Ground-state bootstrap of a double well coupled to three harmonic modes

On the whole of ℝ⁴, with ħ = 1, H = ½(p_x² + p_y² + p_z² + p_w²) + V and
  V = (x² − 2)² + 2(y − x/2)² + z² + 0.25x²z² + 0.5(w − z)².
Bound the ground energy E₀ on both sides.

Bounds, including derived ones, are rounded outwards (lower ones down, upper ones up). Widths, growth factors and percentages come from the printed numbers, and keep two significant digits.

Expanded, V = x⁴ + 0.25x²z² − 3.5x² − 2xy + 2y² + 1.5z² − zw + 0.5w² + 4. The ground state is invariant under (z, w) → (−z, −w) and (x, y) → (−x, −y). The partial derivatives of V are
  V_x = 4x³ + 0.5xz² − 7x − 2y
  V_y = −2x + 4y
  V_z = 0.5x²z + 3z − w
  V_w = −z + w
Stationarity, ⟨[H, O]⟩ = 0, gives
  O = xp_x: ⟨p_x²⟩ = 4⟨x⁴⟩ + 0.5⟨x²z²⟩ − 7⟨x²⟩ − 2⟨xy⟩
  O = yp_y: ⟨p_y²⟩ = −2⟨xy⟩ + 4⟨y²⟩
  O = zp_z: ⟨p_z²⟩ = 0.5⟨x²z²⟩ + 3⟨z²⟩ − ⟨zw⟩
  O = wp_w: ⟨p_w²⟩ = −⟨zw⟩ + ⟨w²⟩
  O = xp_y − yp_x: −4⟨x³y⟩ − 0.5⟨xyz²⟩ − 2⟨x²⟩ + 11⟨xy⟩ + 2⟨y²⟩ = 0
  O = zp_w − wp_z: −0.5⟨x²zw⟩ − ⟨z²⟩ − 2⟨zw⟩ + ⟨w²⟩ = 0
So E₀ = ⟨ε⟩, with ε = 3x⁴ + 0.75x²z² − 7x² − 4xy + 4y² + 3z² − 2zw + w² + 4.

Every state has ⟨O†O⟩ ≥ 0, and the ground state also has ⟨O†[H, O]⟩ ≥ 0, as O cannot lower its energy. For O = ∂_x + W, with a polynomial W, these are ⟨P⟩ ≥ 0 and ⟨N⟩ ≥ 0, where
  P = xV_x + W² − W_x, N = ½V_xx − 2WV_x + 0.5|∇W|², and likewise in the other variables.

From below:
  O = ∂_x + 0.6x − 0.8y: P₁ = 4x⁴ + 0.5x²z² − 6.64x² − 2.96xy + 0.64y² − 0.6
  O = ∂_y − 0.8x + 1.7y: P₂ = 0.64x² − 4.72xy + 6.89y² − 1.7
  O = ∂_z + 1.6z − 0.4w: P₃ = 0.5x²z² + 5.56z² − 2.28zw + 0.16w² − 1.6
  O = ∂_w − 0.4z + 0.9w: P₄ = 0.16z² − 1.72zw + 1.81w² − 0.9
  ε − 0.5P₁ − 0.5P₂ − 0.5P₃ − 0.5P₄ = x⁴ + 0.25x²z² − 4x² − 0.16xy + 0.235y² + 0.14z² + 0.015w² + 6.4
This equals 2.3 + 0.14z² + 0.015w² + 0.25x²z² + Σ vᵀGv, where the positive pivots of G's Gaussian elimination show that it is a sum of squares:
  v = (x², 1), G = [1, −2.015; −2.015, 4.1], pivots ≈ 1.0, 0.040
  v = (y, x), G = [0.235, −0.08; −0.08, 0.03], pivots ≈ 0.24, 0.0028
Hence E₀ ≥ 2.3.

Give weight 1 to x and z and weight 2 to y, w and each momentum. Both conditions, for all O up to a total weight, and stationarity, for products of two such O, form a semidefinite program in the moments. Its least and greatest ⟨H⟩ bound E₀, and its duals are checked exactly. The width between the bounds is relative to the zero-point energy, E₀ − min V ≈ 4.29.

constraints | free moments | lower | upper | width | seconds
⟨V⟩ with position moments only | 9 | 0 | none | — | 0.05
weight 2, without ⟨O†[H, O]⟩ ≥ 0 | 9 | 2.47 | none | — | 0.06
weight 2 (12 operators) | 9 | 2.47 | 5.36 | 0.67 | 0.1
weight 3 (28 operators) | 35 | 4.06 | 5.33 | 0.30 | 0.2
weight 4 (72 operators) | 76 | 4.2855 | 4.345 | 0.014 | 2
weight 5 (144 operators) | 220 | 4.29007 | 4.314 | 0.0056 | 37

Trial states give E₀ ≤ 4.41 (Hartree product) and E₀ ≤ 4.29041 (26 oscillator states a variable). The bootstrap's upper bound passes the first at weight 4.

With constraints left out at weight 4, each bound's distance from the opposite end of the best interval, [4.29007, 4.29041], grows by the factor in brackets:

restriction | lower | upper
momenta appear in no product | 3.66 (×130) | 5.34 (×19)
no product of two momenta | 4.270 (×4.2) | 4.69 (×7.3)
⟨O†O⟩ only without momenta | 3.03 (×260) | 4.53 (×4.4)
⟨O†[H, O]⟩ ≥ 0 only to weight 3, stationarity kept | 4.06 (×47) | 5.33 (×19)
no O of weight 4 acts on z | 4.280 (×2.1) | 4.54 (×4.5)

The same constraints bound other means. The further columns are uncertified.

mean of | certified at weight 4 | a loose optimum at weight 2, without ⟨O†[H, O]⟩ ≥ 0 | Hartree product state
x² | [1.55, 1.67] | 2.013 | 1.68
y² | [0.596, 0.637] | 0.68 | 0.63
z² | [0.2794, 0.2822] | 0.33 | 0.26
w² | [0.5728, 0.5742] | 0.60 | 0.50
xy | [0.713, 0.783] | 0.90 | 0.76
zw | [0.1044, 0.1063] | 0.14 | 0 within 10⁻⁴
y²w² | [0.341, 0.365] | not fixed | 0.32
x⁴ | [3.38, 3.67] | 4.052 | 3.70
p_x² | [1.41, 1.70] | 0.31 | 1.74

The loose optimum has ⟨x⁴⟩/⟨x²⟩² = 1.00, as if |x| took a single value, while the true ratio is in [1.21, 1.53]. O = x + 0.2y − 0.13x³ has zero mean, ⟨O[H, O]⟩ ≤ 0.17 and ⟨O²⟩ ≥ 1.06, so E₁ − E₀ ≤ 0.161 (diagonalization gives 0.075). A Gaussian with variances 0.14, 0.25, 0.25 and 0.5, centred at (1.2, 0.62, 0, 0), gives E₀ ≤ 4.460, above the best upper bound by 4.0% of the zero-point energy.